Three-photon Rabi model: can a converged truncation be trusted?

A doublet (σz = ±1, σ₊ = σ₋† = |↑⟩⟨↓|) couples to an untruncated oscillator a. In units of a's quantum,
H = a†a + 1.5σz + 0.1(a³ + a†³)(σ₊ + σ₋).
Among the states that H connects to |1,↓⟩ (one quantum), the lowest level seems to settle when a few are kept. Is that plateau the sector's ground energy?

Bounds are rounded outwards (lower ones down, upper ones up).

a³σ₊ annihilates |1,↓⟩, and a†³σ₊ and a†³σ₋ alternately generate |1,↓⟩, |4,↑⟩, |7,↓⟩, |10,↑⟩, |13,↓⟩, …. In this chain d(n) = ⟨n|H|n⟩ and β(n) = ⟨n−1|H|n⟩², counting sites from 0.
|6j+1,↓⟩: d(2j) = (6j+1) − 1.5 = 6j − 0.5, β(2j) = 0.01(6j+1)(6j)(6j−1).
|6j+4,↑⟩: d(2j+1) = (6j+4) + 1.5 = 6j + 5.5, β(2j+1) = 0.01(6j+4)(6j+3)(6j+2).
Thus d = −0.5, 5.5, 5.5, 11.5, 11.5, 17.5, 17.5, 23.5, … and β = 0, 0.24, 2.1, 7.2, 17.16, 33.6, 58.14, 92.4, ….

Cut after sites 1, 2, 3, 4, 6 and 8, the chain gives the upper bounds −0.5397368, −0.5421452, −0.5424274, −0.5424703, −0.5424822 and −0.5424837.

Further along, a flat wave of alternating sign has about this energy:
n | (d(n) + d(n+1))/2 | β(n+1) | β(n+2) | mean d minus both √β
2 | 8.5 | 7.2 | 17.16 | 1.67
4 | 14.5 | 33.6 | 58.14 | 1.08
10 | 32.5 | 359.04 | 466.2 | −8.04
20 | 62.5 | 2499.84 | 2874.3 | −41.1
40 | 122.5 | 18607.44 | 20002.5 | −155
100 | 302.5 | 278178.24 | 286523.1 | −760

Far out, d grows as 6j and √β as √2.16·j^(3/2). Put the amplitudes 1, −1, … on the 2 sites from n = 2j, which have one link between them. The energy is (Σd − 2Σ√β)/2:
j | Σd | Σ√β ≥ | energy ≤
2 | 29 | 5.79 | 8.8
10 | 125 | 49.99 | 12.6
20 | 245 | 136.4 | −13.9
40 | 485 | 378.79 | −136.2
200 | 2405 | 4172.51 | −2970.0
Its leading term is (0 − 2·√2.16/2)j^(3/2) ≈ −1.47j^(3/2), which tends to −∞. So H has no lower bound in this sector, and −0.5424837 is not a ground-state energy.

Longer cuts give −0.542484 after site 9, −6.23 after site 15 and −58 after site 30.